A strict-correlation bound on the ground state of four electrons hopping on 7 sites of a triangular lattice

A finite lattice model has four spin-polarized electrons, at most one per site. Along two unit vectors at 60°, the sites are A (1,0), B (2,0), C (1,1), D (2,1), E (0,2), F (1,2), G (1,3):

  A B
   C D
  E F
     G

The softened Coulomb pair energy 200/√(r² + 2) is rounded to w = 115, 89, 82, 67, 60 at squared distances r² = 1, 3, 4, 7, 9. An attraction −w to B (−160 on the site itself) gives the rounded site energies v = A −115, B −160, C −115, D −115, E −82, F −89, G −67. With n_i counting the particles on site i, the Hamiltonian is Ĥ = T + Σ v_i n_i + W, where W is the total repulsion and T hops with amplitude −t = −10 along the bonds AB, AC, BC, BD, CD, CE, CF, DF, EF, FG. E₀ is its lowest eigenvalue.

Bounds are rounded outwards (lower ones down, upper ones up). Gaps come from the printed numbers.

The pair energies are
    B   C   D   E   F   G
A 115 115  89  89  82  60
B     115 115  82  89  67
C         115 115 115  82
D              89 115  89
E                 115  89
F                     115

Upper bounds. Without hopping, a best configuration (list of occupied sites) is ABDG, with repulsion 115 + 89 + 60 + 115 + 67 + 89 = 535 and site energy −457, so E₀ ≤ 78. A trial vector from diagonalizing 35 states gives E₀ ≤ 57.901, with ⟨n⟩ = A 0.98, B 0.98, C 0.19, D 0.27, E 0.39, F 0.21, G 0.98. Gaps are relative to the 20.099 that hopping gains.

Lower bounds. For any potential u, Ĥ = (T + Σ (v_i + u_i) n_i) + (W − Σ u_i n_i). The first part describes free fermions, and is at least the sum of its lowest filled levels, which are rounded down here. The second is classical, and is at least its minimum over the 35 configurations.
1. Take u = 0. The filled levels sum to −168.134 − 127.829 − 116.057 − 103.128 = −515.148. The classical minimum is 502, at ABEG. So E₀ ≥ −13.148 (gap 353%).
2. Take u = −v, which leaves bare hopping. The filled levels sum to −32.755 − 12.332 − 2.048 + 0.000 = −47.135. The classical minimum is 535 − 457 = 78, at ABDG (tied with ABEG). So E₀ ≥ 30.865 (gap 135%).
3. Take the mean field of the trial occupations, Σ_{j≠i} w_ij ⟨n_j⟩, rounded and shifted: u = (46, 59, 183, 145, 102, 155, 0). The filled levels sum to −105.562 − 67.766 − 66.534 + 14.031 = −225.831. The classical minimum is 664 − 585 = 79, at CDEF. So E₀ ≥ −146.831 (gap 1019%).
4. Maximize over u, which is Kohn–Sham theory with the strictly correlated functional, and round: u = (48, 81, 96, 77, 44, 70, 0). The filled levels sum to −89.997 − 69.425 − 62.408 − 49.891 = −271.721. The classical minimum is 554 − 225 = 329, at ABCG (tied with 10 others). So E₀ ≥ 57.279 (gap 3.1%).

Before u is rounded, mixtures of the free ground states and of the classical minima share one density, A 0.98, B 0.95, C 0.20, D 0.26, E 0.42, F 0.21, G 0.98 (uncertified). The determinant of the filled levels is itself a trial state, with energy at most 58.2. The gap of 0.622 has two sources: the trial vector lies 0.186 above step 4's sum of levels and 0.436 above its classical minimum. Eight of the vector's likeliest configurations are
configuration | repulsion W | Σu | W − Σu above its minimum | probability
ABEG | 115 + 89 + 60 + 82 + 67 + 89 = 502 | 173 | 0 | 0.355
ABDG | 115 + 89 + 60 + 115 + 67 + 89 = 535 | 206 | 0 | 0.238
ABFG | 115 + 82 + 60 + 89 + 67 + 115 = 528 | 199 | 0 | 0.176
ABCG | 115 + 115 + 60 + 115 + 67 + 82 = 554 | 225 | 0 | 0.164
ADEG | 89 + 89 + 60 + 89 + 89 + 89 = 505 | 169 | 7 | 0.014
ABEF | 115 + 89 + 82 + 82 + 89 + 115 = 572 | 243 | 0 | 0.011
BCDG | 115 + 115 + 67 + 115 + 82 + 89 = 583 | 254 | 0 | 0.0085
BCEG | 115 + 82 + 67 + 115 + 82 + 89 = 550 | 221 | 0 | 0.0075

Changing the hopping, with u optimized anew and each gap relative to that hopping's gain:
t | E₀ ≥, with u = 0 | E₀ ≥, best u | E₀ ≤ | gap
2 | −3.5 | 76.8450 | 76.8668 | 1.9%
8 | −9.6 | 63.391 | 63.783 | 2.8%
10 | −13.2 | 57.279 | 57.901 | 3.1%
20 | −38.7 | 21.52 | 24.06 | 4.7%
80 | −288.9 | −244.62 | −235.70 | 2.8%
200 | −850.6 | −805.84 | −795.65 | 1.2%